Ground state of 5 logarithmic charges on the real line beside 1 fixed charge

5 classical unit charges move on the real line, with the pair energy −ln|x − x′|. Each also has the energy U(x) = x²/2 − x − 3 ln|x|, from a displaced harmonic trap and a charge 3 fixed at 0. Find the lowest energy E₀, and how many charges lie on each side of 0.

Bounds, including the cost of any other n, are rounded outwards (lower ones down, upper ones up). Gaps come from the printed bounds.

With the order fixed, and the number n of charges left of 0, every term is convex, so the energy lies above its tangent plane and a stationary point is that sector's minimum. Following Stieltjes, let y = Π(x − x_i). The force on x_i from the other mobile charges is y″/(2y′), and must equal U′ = x − 1 − 3/x. So xy″ + (−2x² + 2x + 6)y′ vanishes at all 5 zeros of y, and is a multiple of y. The leading power fixes the factor as −10x + λ, with λ still free.

Moving −10xy to the left leaves a tridiagonal eigenvalue problem for λ:
1 ↦ 10x
x ↦ 8x² + 2x + 6
x² ↦ 6x³ + 4x² + 14x
x³ ↦ 4x⁴ + 6x³ + 24x²
x⁴ ↦ 2x⁵ + 8x⁴ + 36x³
x⁵ ↦ 10x⁵ + 50x⁴
The leading minors of λ minus this matrix, by the three-term recursion, are
λ
λ² − 2λ − 60
λ³ − 6λ² − 164λ + 240
λ⁴ − 12λ³ − 272λ² + 1512λ + 7200
λ⁵ − 20λ⁴ − 320λ³ + 4552λ² + 18720λ − 92160
λ⁶ − 30λ⁵ − 220λ⁴ + 8952λ³ + 400λ² − 430560λ + 201600

The last has 6 real roots. Each gives a y with a different n, as isolating its zeros in interval arithmetic shows, so every sector is covered. Σx and E use the unrounded zeros.
λ | Σx | zeros | n | E, at least
−15.116 | 12.558 | 1.023, 1.72, 2.445, 3.228, 4.142 | 0 | −9.0224
−7.34 | 8.67 | −1.72, 1.337, 2.143, 2.978, 3.932 | 1 | −11.337803
0.471 | 4.765 | −2.13, −1.206, 1.739, 2.673, 3.688 | 2 | −10.4800
8.574 | 0.713 | −2.438, −1.589, −0.884, 2.246, 3.379 | 3 | −6.5266
17.145 | −3.572 | −2.701, −1.893, −1.236, −0.671, 2.928 | 4 | 0.6367
26.267 | −8.134 | −2.938, −2.158, −1.526, −0.987, −0.525 | 5 | 11.2853
Each sector attains its E, so −11.337803 ≤ E₀ ≤ −11.337802, with n = 1. Any other n costs at least 0.85 more. For n = 1, y ≈ x⁵ − 8.670x⁴ + 20.75x³ + 5.883x² − 70.59x + 57.70.

Cluster bounds, for comparison. Averaging over all subsets of m charges, E is 20/(m(m − 1)) times the mean energy of a subset in the weaker field tU, with t = (m − 1)/4. The same equation gives a subset's minimum. The last column is the gap per pair, relative to the unit coupling.
m | t | best positions | minimum | factor | lower bound | gap
2 | 1/4 | −1.67, 2.906 | −1.61031 | 10 | −16.104 | 48%
3 | 1/2 | −1.703, 1.892, 3.493 | −4.20001 | 10/3 | −14.001 | 27%
4 | 3/4 | −1.714, 1.527, 2.59, 3.767 | −7.47195 | 5/3 | −12.454 | 11%